Entropy of a four-state model with exclusions up to second neighbours on the square lattice

Each site of the infinite square lattice is in one of the states a, b, c, d. Horizontal, vertical and diagonal neighbours may not form the pairs ad, bc, cd or dd, in either order. All allowed configurations have weight 1. Bound κ = lim Z^(1/N), where Z sums these weights on a rectangle of N sites with free boundaries. The entropy per site is ln κ.

Bounds are rounded outwards (lower ones down, upper ones up), and the gaps between them come from the printed numbers.

Let λₙ and μₙ be the growth factors of Z per row on an open strip and on a cylinder, with rows of n sites. Building Z column by column instead uses a matrix S that is symmetric, because the weights are mirror symmetric. Rayleigh's principle for S, with half of a strip as trial vector, gives κ^(n−m) ≥ λₙ/λₘ for odd m < n, and tr Sⁿ gives κⁿ ≤ μₙ for even n (Calkin–Wilf).

Each growth factor is the top eigenvalue of a transfer matrix T. Rows equivalent under spatial symmetry form one class, as do those joined by a slash, which continue alike. Entry (i, j) sums the weights of all rows of class j that can follow one of class i. Rows that are forbidden, or that nothing can follow, are left out.

Strip of 1, on a, b, c, d: T = [1 1 1 0; 1 1 0 1; 1 0 1 0; 0 1 0 0] has the characteristic factor x³ − 3x² + 3, so λ₁ ≈ 2.5321.
Strip of 2, on aa, ab, ac/cc, bb, bd: T = [1 2 3 1 0; 1 2 0 1 0; 1 0 3 0 0; 1 2 0 1 2; 0 0 0 1 0] maps (48, 30, 28, 33, 7) to (225, 141, 132, 155, 33), so 225/48 ≤ λ₂ ≤ 33/7. Numerically, λ₂ ≈ 4.7004. Closing it changes nothing, so μ₂ = λ₂.
Strip of 3, on aaa, aab, aac, aba/bab, abb, abd, aca/acc/cac/ccc, bac, bbb, bbd, bdb/dbd: T = [1 2 2 2 2 0 5 2 1 0 0; 1 2 1 2 2 0 0 1 1 0 0; 1 1 2 0 0 0 5 1 0 0 0; 1 2 0 2 2 0 0 0 1 0 0; 1 2 0 2 2 1 0 0 1 1 0; 0 0 0 0 1 0 0 0 1 0 0; 1 0 2 0 0 0 5 0 0 0 0; 1 1 1 0 0 0 0 1 0 0 0; 1 2 0 2 2 2 0 0 1 2 2; 0 0 0 0 1 0 0 0 1 1 0; 0 0 0 0 0 0 0 0 1 0 0] maps (196, 126, 117, 108, 113, 25, 98, 52, 122, 28, 13) to (1840, 1181, 1098, 1012, 1065, 235, 920, 491, 1144, 263, 122), so 1012/108 ≤ λ₃ ≤ 491/52. Numerically, λ₃ ≈ 9.3884.
Cylinder of 3, on aaa, aab/abb, aac/acc/ccc, bbb, bbd: T = [1 6 7 1 0; 1 6 0 1 0; 1 0 7 0 0; 1 6 0 1 3; 0 0 0 1 0] maps (256, 144, 141, 150, 17) to (2257, 1270, 1243, 1321, 150), so 1321/150 ≤ μ₃ ≤ 150/17. Numerically, μ₃ ≈ 8.8166.
Cylinder of 4, on aaaa, aaab, aaac, aabb/abab, aacc/acac/accc/cccc, abac, abbb, abdb, bbbb, bbbd, bdbd: T = [1 4 4 6 11 4 4 0 1 0 0; 1 4 1 6 0 1 4 0 1 0 0; 1 1 4 0 11 1 0 0 0 0 0; 1 4 0 6 0 0 4 0 1 0 0; 1 0 4 0 11 0 0 0 0 0 0; 1 1 1 0 0 1 0 0 0 0 0; 1 4 0 6 0 0 4 1 1 1 0; 0 0 0 0 0 0 1 0 1 0 0; 1 4 0 6 0 0 4 4 1 4 2; 0 0 0 0 0 0 1 0 1 1 0; 0 0 0 0 0 0 0 0 1 0 0] maps (30, 17, 16, 16, 15, 4, 16, 2, 17, 2, 1) to (520, 295, 280, 275, 259, 67, 279, 33, 293, 35, 17), so 33/2 ≤ μ₄ ≤ 35/2. Numerically, μ₄ ≈ 17.315.

Each eigenvalue lies between a Rayleigh quotient and the largest ratio (Tv)ᵢ/vᵢ of a positive vector (Collatz–Wielandt), and what follows uses those enclosures unrounded, or the exact values. The table takes the best m, and gives the least gap so far in ln κ over the entropy, Δ ≈ 0.70 per site. The time at n = 5 includes finding μ₅.
n | m | κ ≥ | κ ≤ | gap/Δ | time
2 | 1 | 1.8563 | 2.1681 | 22% | <0.01 s
3 | 1 | 1.9255 | – | 17% | <0.01 s
4 | 3 | 1.9929 | 2.0399 | 3.3% | <0.01 s
5 | 3 | 1.9957 | – | 3.1% | 0.01 s
6 | 5 | 2.0005 | 2.0216 | 1.5% | 0.04 s
7 | 5 | 2.0014 | – | 1.4% | 0.05 s
8 | 7 | 2.0034 | 2.0157 | 0.87% | 2 s
9 | 7 | 2.0039 | – | 0.84% | 2 s

The trial vector may also weight the states a, b, c, d along each side of the strip: (3, 1, 3, 0) lifts √(λ₃/λ₁) from 1.9255 to 2.0044, and (3, 3, 1, 0) lifts √(λ₅/λ₃) from 1.9957 to 2.0109.

Altogether 2.0109 ≤ κ ≤ 2.0157, so 0.6985 ≤ ln κ ≤ 0.7010. With activities exp(∓0.2) for state a, μ₈ gives κ ≤ 1.8307 and κ ≤ 2.2533. By convexity, with κ ≥ 2.0109, its share ρ of the sites obeys 0.469 ≤ ρ ≤ 0.570.